The octupole polarizability of a harmonic well with a repulsive 1/r² core, in two dimensions

One particle moves in the 2D continuum with H = −½∇² + V and V = 1/(2r²) + r²/2. The positive function ψ = r exp(−r²/2) solves Hψ = Eψ with E = 2, and so is the ground state. For W = r³ cos 3φ, bound α = 2⟨Wψ|(H − E)⁻¹|Wψ⟩/⟨ψ|ψ⟩ from both sides, using only averages in ψ. Bounds are rounded outwards. Widths are taken from the printed bounds; other table entries, intermediate steps and diagnostics use unrounded values.

As an exception, percentages come from the printed numbers.

The density ψ² has ⟨r⁴⟩ = 6, ⟨r⁶⟩ = 24 and ⟨r⁸⟩ = 120. With u = rψ′/ψ, ⟨u²r⁴⟩ = 78, ⟨u²r⁶⟩ = 504 and ⟨u²r⁸⟩ = 3720, and by parts ⟨2urᵏ⟩ = −(k + 2)⟨rᵏ⟩. The angular factor Y = cos 3φ has mean square 1/2, and −r²∇²Y = 9Y.

For a trial response Fψ, the energy above E is ½⟨|∇F|²⟩, so Hylleraas's principle reads α ≥ ⟨4FW − |∇F|²⟩. With F = f(r)Y this is (1/2)⟨4fr³ − f′² − 9f²/r²⟩. The best multiple of r³ gives Kirkwood's α ≥ (1/2)×48²/108 = 32/3 ≈ 10.66. Adding r⁵ gives the matrix [108, 576; 576, 4080] and source v = (48, 240), so f = 100r³/189 − r⁵/63 and α ≥ (1/2)×(1360/63) = 680/63 ≈ 10.793.

From above, take any flow J that carries the induced charge, −∇·(ψ²J) = 2ψ²W. Then ⟨4FW − |∇F|²⟩ = ⟨|J|² − |J − ∇F|²⟩, so α ≤ ⟨|J|²⟩ (Thomson's principle), with no need for a gap. For J = aY r̂ + br∇Y, any a(r) fixes 9b = 2r⁴ + ra′ + (1 + 2u)a, and α ≤ (1/2)⟨a² + 9b²⟩. A purely angular flow gives α ≤ (2/9)⟨r⁸⟩ = 80/3 ≈ 26.67. For a = cr², the bound is (1/18)[480 − 2×240c + Bc²], with B = 4×78 − 18×6 = 204. At c = 20/17 it is α ≤ 560/51 ≈ 10.99. Two terms have B = [204, 1056; 1056, 6960] and the source 5v, so a = 700r²/529 − 15r⁴/529 and α ≤ 17320/1587 ≈ 10.914.

With n terms on each side (powers 3, 5, 7, 9, … in f, and one lower in a):
n | ms | α ≥ | α ≤ | width/α
1 | 0.7 | 10.66 | 10.99 | 3.0%
2 | 2 | 10.79 | 10.92 | 1.2%
3 | 4 | 10.834 | 10.893 | 0.54%
4 | 6 | 10.851 | 10.884 | 0.30%
6 | 17 | 10.864 | 10.877 | 0.12%
8 | 32 | 10.8683 | 10.8747 | 0.059%
12 | 83 | 10.8710 | 10.8733 | 0.021%

Before rounding, the width is exactly ⟨|J − ∇F|²⟩. Kirkwood's value, 32/3, is 1.9% too low. Read backwards with the last row, Unsöld's α ≤ 2⟨W²⟩/Δ limits the gap Δ from E to this channel's spectrum to at most 2.208.